From DQG towards DQG+T1+T2, one inequality at a time: 2-pyrone (C₅H₄O₂) with C1–O1 at 1.7 Å, (6e, 6o)

The model geometry is planar Cs, with these bond lengths in Å: C1–O1 1.20; C1–C2 1.45; C1–O2 1.39; C2–C3 1.35; C3–C4 1.42; C4–C5 1.35; C5–O2 1.33; C2–H1 1.08; C3–H2 1.08; C4–H3 1.08; C5–H4 1.08. Angles: C4–C3–C2 120°, C1–C2–C3 121°, C5–C4–C3 118°, O1–C1–C2 126°, H2–C3–C2 121°, H1–C2–C3 123°, H3–C4–C3 121°, H4–C5–C4 124°. From there C1–O1 is set to 1.7 Å, the pieces moving rigidly. H is the Coulomb Hamiltonian of 6 electrons in the 6 natural orbitals of a ¹A′ CASSCF/6-31G solution, with 22 inner orbitals (19 a′, 3 a″) kept full. This finite model is defined by its integrals in double precision, and its lower bounds say nothing about the continuum.

Orbitals (Cs labels; main atomic weights):
1 (a′): σ(C1–C2); C2 2p 39%, C1 2p 26%, C1 2s 24%
2 (a′): σ(C1–O1); O1 2p 53%, C1 2p 31%
3 (a″): π(C1–O1); O1 2p 73%, C1 2p 24%
4 (a″): π*(C1–O1, C1–O2); C1 2p 54%, O1 2p 26%
5 (a′): σ*(C1–O1); O1 2p 46%, C1 2p 28%
6 (a′): σ*(C1–C2); C2 2p 31%, C1 2p 29%, C2 2s 18%

The determinant Φ with occupations |222000⟩ lies at −341.0493 hartree. E is H's lowest singlet eigenvalue, in millihartree (mEh) from there, and −E will be called the correlation energy. Starting from the DQG lower bound, how much does each short violated inequality of type T1 or T2 buy?

Energy bounds are rounded outwards (lower ones down, upper ones up). The gaps and percentages that follow come from the printed numbers.

⟨H⟩ is linear in the one- and two-electron density matrices (the moments), so its minimum under conditions that every state obeys is a lower bound, here certified in interval arithmetic. The minimizing moments are called the optimum. With annihilators a, occupations n = a†a and their total N, ⟨B†B⟩ ≥ 0 for any linear combination B of monomials aa (D), a†a† (Q) or a†a (G). For aaa (T1) or a†aa (T2), the three-electron terms cancel in ⟨B†B + BB†⟩ ≥ 0. The moments are spin-invariant, and obey the sum rules ⟨X(N − 6)⟩ = ⟨XS_z⟩ = 0 for X = 1 or a†a.

Full CI (95 ¹A′ functions) gives a state Ψ with the leading weights |222000⟩ 0.874, |220200⟩ 0.046, |211110⟩ 0.038, |202020⟩ 0.022, |200220⟩ 0.0053, |022002⟩ 0.0047 and occupations 1.985, 1.900, 1.848, 0.152, 0.102, 0.014. Ψ proves E ≤ −149.015 and is numerically exact, so a lower bound's gap to that is its own slack. DQG gives E ≥ −161.64, a gap of 8.5% of the correlation energy, and DQG+T1+T2 gives E ≥ −150.916 (1.3%, in 0.4 s). Each step below finds a few monomials that expose a violation in the last optimum, imposes the condition on all their combinations (a small block of its matrix), and minimizes again. Progress is given as a share of the way from DQG to DQG+T1+T2. Moments are uncertified, and those of the DQG optimum include the occupations 1.980, 1.886, 1.832, 0.167, 0.117, 0.018.

Step 1. The optimum violates T1 on orbitals 2 [σ(C1–O1)], 3 [π(C1–O1)], 4 [π*(C1–O1, C1–O2)] and 5 [σ*(C1–O1)]. Take B₁ = a₅↑a₃↓a₃↑ and B₂ = a₄↓a₃↑a₂↑ (braces are anticommutators).
rounded mean of | Ψ | DQG
{B₁†, B₁} = n₃↑n₃↓n₅↑ + (1−n₃↑)(1−n₃↓)(1−n₅↑) = 1 − n₃↑ − n₃↓ − n₅↑ + n₃↑n₃↓ + n₃↑n₅↑ + n₃↓n₅↑ | 0.071 | 0.079
{B₂†, B₂} = n₂↑n₃↑n₄↓ + (1−n₂↑)(1−n₃↑)(1−n₄↓) | 0.007 | 0.002
{B₁†, B₂} = −[n₃↑ + (1−n₃↑)]a†₃↓a†₅↑a₄↓a₂↑ = −a†₃↓a†₅↑a₄↓a₂↑ | −0.021 | −0.028
In the last column the cross term's size exceeds the Cauchy–Schwarz limit √(0.079×0.002) = 0.013. For B = B₁ + 2B₂, ⟨B†B + BB†⟩ = 0.079 + 4×0.002 − 4×0.028 = −0.025, against 0.015 in Ψ. Then E ≥ −160.81, up by 0.83, and 7.7% of the way.

Step 2. The optimum violates T1 on orbitals 2 [σ(C1–O1)], 3 [π(C1–O1)] and 5 [σ*(C1–O1)]. Take B₁ = a₅↓a₃↑a₂↑ and B₂ = a₅↑a₃↓a₂↑.
rounded mean of | Ψ | after step 1
{B₁†, B₁} = n₂↑n₃↑n₅↓ + (1−n₂↑)(1−n₃↑)(1−n₅↓) = 1 − n₂↑ − n₃↑ − n₅↓ + n₂↑n₃↑ + n₂↑n₅↓ + n₃↑n₅↓ | 0.009 | 0.006
{B₂†, B₂} = n₂↑n₃↓n₅↑ + (1−n₂↑)(1−n₃↓)(1−n₅↑) | 0.007 | 0.003
{B₁†, B₂} = [n₂↑ + (1−n₂↑)]a†₃↑a†₅↓a₅↑a₃↓ = a†₃↑a†₅↓a₅↑a₃↓ | 0.006 | 0.009
In the last column the cross term's size exceeds the Cauchy–Schwarz limit √(0.006×0.003) = 0.004. For B = B₁ − B₂, ⟨B†B + BB†⟩ = 0.006 + 0.003 − 2×0.009 = −0.009, against 0.004 in Ψ. Then E ≥ −160.55, up by 0.26, and 10% of the way.

Step 3. The optimum violates T2 on orbitals 2 [σ(C1–O1)], 3 [π(C1–O1)], 4 [π*(C1–O1, C1–O2)] and 5 [σ*(C1–O1)]. Take B₁ = a†₂↓a₃↑a₂↑ and B₂ = a†₄↓a₅↑a₂↑.
rounded mean of | Ψ | after step 2
{B₁†, B₁} = n₂↑(1−n₂↓)n₃↑ + (1−n₂↑)n₂↓(1−n₃↑) = n₂↓ − n₂↑n₂↓ + n₂↑n₃↑ − n₂↓n₃↑ | 0.0088 | 0.0100
{B₂†, B₂} = n₂↑(1−n₄↓)n₅↑ + (1−n₂↑)n₄↓(1−n₅↑) | 0.0025 | −0.0011
{B₁†, B₂} = [n₂↑ + (1−n₂↑)]a†₃↑a†₄↓a₅↑a₂↓ = a†₃↑a†₄↓a₅↑a₂↓ | −0.0034 | −0.0076
The last column's −0.0011 for B₂ is already impossible, and the cross term makes it worse. For B = B₁ + B₂, ⟨B†B + BB†⟩ = 0.0100 − 0.0011 − 2×0.0076 = −0.0063, against 0.0045 in Ψ. Then E ≥ −160.14, up by 0.41, and 14% of the way.

Step 4. The optimum violates T2 on orbitals 2 [σ(C1–O1)], 4 [π*(C1–O1, C1–O2)] and 5 [σ*(C1–O1)]. Take B₁ = a†₄↓a₅↑a₄↑ and B₂ = a†₂↓a₅↑a₂↑.
rounded mean of | Ψ | after step 3
{B₁†, B₁} = n₄↑(1−n₄↓)n₅↑ + (1−n₄↑)n₄↓(1−n₅↑) = n₄↓ − n₄↑n₄↓ + n₄↑n₅↑ − n₄↓n₅↑ | 0.0075 | 0.0075
{B₂†, B₂} = n₂↑(1−n₂↓)n₅↑ + (1−n₂↑)n₂↓(1−n₅↑) | 0.0065 | 0.0046
{B₁†, B₂} = [n₅↑ + (1−n₅↑)]a†₂↓a†₄↑a₄↓a₂↑ = a†₂↓a†₄↑a₄↓a₂↑ | 0.0063 | 0.0088
In the last column the cross term's size exceeds the Cauchy–Schwarz limit √(0.0075×0.0046) = 0.0059. For B = B₁ − B₂, ⟨B†B + BB†⟩ = 0.0075 + 0.0046 − 2×0.0088 = −0.0055, against 0.0014 in Ψ. Then E ≥ −160.04, up by 0.10, and 15% of the way.

Step 5. The optimum violates T2 on orbitals 1 [σ(C1–C2)], 2 [σ(C1–O1)] and 4 [π*(C1–O1, C1–O2)]. Take B₁ = a†₄↓a₂↑a₁↑ and B₂ = a†₁↓a₄↑a₁↑.
rounded mean of | Ψ | after step 4
{B₁†, B₁} = n₁↑n₂↑(1−n₄↓) + (1−n₁↑)(1−n₂↑)n₄↓ = n₄↓ + n₁↑n₂↑ − n₁↑n₄↓ − n₂↑n₄↓ | 0.8883 | 0.8854
{B₂†, B₂} = n₁↑(1−n₁↓)n₄↑ + (1−n₁↑)n₁↓(1−n₄↑) | 0.0012 | −0.0004
{B₁†, B₂} = [n₁↑ + (1−n₁↑)]a†₁↓a†₂↑a₄↓a₄↑ = a†₁↓a†₂↑a₄↓a₄↑ | −0.0102 | −0.0364
The last column's −0.0004 for B₂ is already impossible, and the cross term makes it worse. For B = B₁ + 15B₂, ⟨B†B + BB†⟩ = 0.8854 − 225×0.0004 − 30×0.0364 = −0.2966, against 0.8523 in Ψ. Then E ≥ −159.81, up by 0.23, and 17% of the way.

Step 6. The optimum violates T2 on orbitals 1 [σ(C1–C2)], 2 [σ(C1–O1)], 5 [σ*(C1–O1)] and 6 [σ*(C1–C2)]. Take B₁ = a†₅↑a₆↑a₁↑ and B₂ = a†₆↓a₆↑a₂↓.
rounded mean of | Ψ | after step 5
{B₁†, B₁} = n₁↑(1−n₅↑)n₆↑ + (1−n₁↑)n₅↑(1−n₆↑) = n₅↑ − n₁↑n₅↑ + n₁↑n₆↑ − n₅↑n₆↑ | 0.0011 | −0.0001
{B₂†, B₂} = n₂↓n₆↑(1−n₆↓) + (1−n₂↓)(1−n₆↑)n₆↓ | 0.0011 | −0.0004
{B₁†, B₂} = −[n₆↑ + (1−n₆↑)]a†₁↑a†₆↓a₅↑a₂↓ = −a†₁↑a†₆↓a₅↑a₂↓ | −0.0002 | −0.0018
The last column's −0.0004 for B₂ is already impossible, and the cross term makes it worse. For B = B₁ + B₂, ⟨B†B + BB†⟩ = −0.0001 − 0.0004 − 2×0.0018 = −0.0041, against 0.0018 in Ψ. Then E ≥ −159.63, up by 0.18, and 19% of the way.

Step 7. The optimum violates T1 on orbitals 1 [σ(C1–C2)], 3 [π(C1–O1)], 4 [π*(C1–O1, C1–O2)] and 6 [σ*(C1–C2)]. Take B₁ = a₆↓a₆↑a₃↑ and B₂ = a₆↓a₄↑a₁↑.
rounded mean of | Ψ | after step 6
{B₁†, B₁} = n₃↑n₆↑n₆↓ + (1−n₃↑)(1−n₆↑)(1−n₆↓) = 1 − n₃↑ − n₆↑ − n₆↓ + n₃↑n₆↑ + n₃↑n₆↓ + n₆↑n₆↓ | 0.0804 | 0.0832
{B₂†, B₂} = n₁↑n₄↑n₆↓ + (1−n₁↑)(1−n₄↑)(1−n₆↓) | 0.0011 | −0.0002
{B₁†, B₂} = [n₆↓ + (1−n₆↓)]a†₃↑a†₆↑a₄↑a₁↑ = a†₃↑a†₆↑a₄↑a₁↑ | 0.0066 | 0.0095
The last column's −0.0002 for B₂ is already impossible, and the cross term makes it worse. For B = B₁ − 6B₂, ⟨B†B + BB†⟩ = 0.0832 − 36×0.0002 − 12×0.0095 = −0.0380, against 0.0408 in Ψ. Then E ≥ −159.58, up by 0.05, and 19% of the way.

Step 8. The optimum violates T2 on orbitals 2 [σ(C1–O1)], 3 [π(C1–O1)] and 5 [σ*(C1–O1)]. Take B₁ = a†₃↓a₃↑a₂↑ and B₂ = a†₅↓a₅↑a₂↑.
rounded mean of | Ψ | after step 7
{B₁†, B₁} = n₂↑n₃↑(1−n₃↓) + (1−n₂↑)(1−n₃↑)n₃↓ = n₃↓ + n₂↑n₃↑ − n₂↑n₃↓ − n₃↑n₃↓ | 0.0075 | 0.0085
{B₂†, B₂} = n₂↑n₅↑(1−n₅↓) + (1−n₂↑)(1−n₅↑)n₅↓ | 0.0066 | 0.0053
{B₁†, B₂} = [n₂↑ + (1−n₂↑)]a†₃↑a†₅↓a₅↑a₃↓ = a†₃↑a†₅↓a₅↑a₃↓ | 0.0061 | 0.0079
In the last column the cross term's size exceeds the Cauchy–Schwarz limit √(0.0085×0.0053) = 0.0067. For B = B₁ − B₂, ⟨B†B + BB†⟩ = 0.0085 + 0.0053 − 2×0.0079 = −0.0020, against 0.0019 in Ψ. Then E ≥ −159.52, up by 0.06, and 20% of the way.

Some later steps, taken in the same way:
step | type | the block's lowest eigenvalue | E ≥ | of the way | gap over −E
10 | T1 | −0.0022 | −159.23 | 22% | 6.9%
15 | T2 | −0.0017 | −158.86 | 26% | 6.6%
20 | T2 | −0.00064 | −158.57 | 29% | 6.4%
30 | T2 | −0.00071 | −158.05 | 33% | 6.1%
40 | T2 | −0.00039 | −157.69 | 37% | 5.8%

At step 10, withdrawing the block of step 1, 2, 3, 4, 5, 6, 7 or 8 would cost 0.09, under 0.01, 0.49, 0.14, 0.03, 0.11, 0.08 or 0.07 mEh. After step 40, the whole matrices still have an eigenvalue of −0.0053 in T1 and −0.0094 in T2.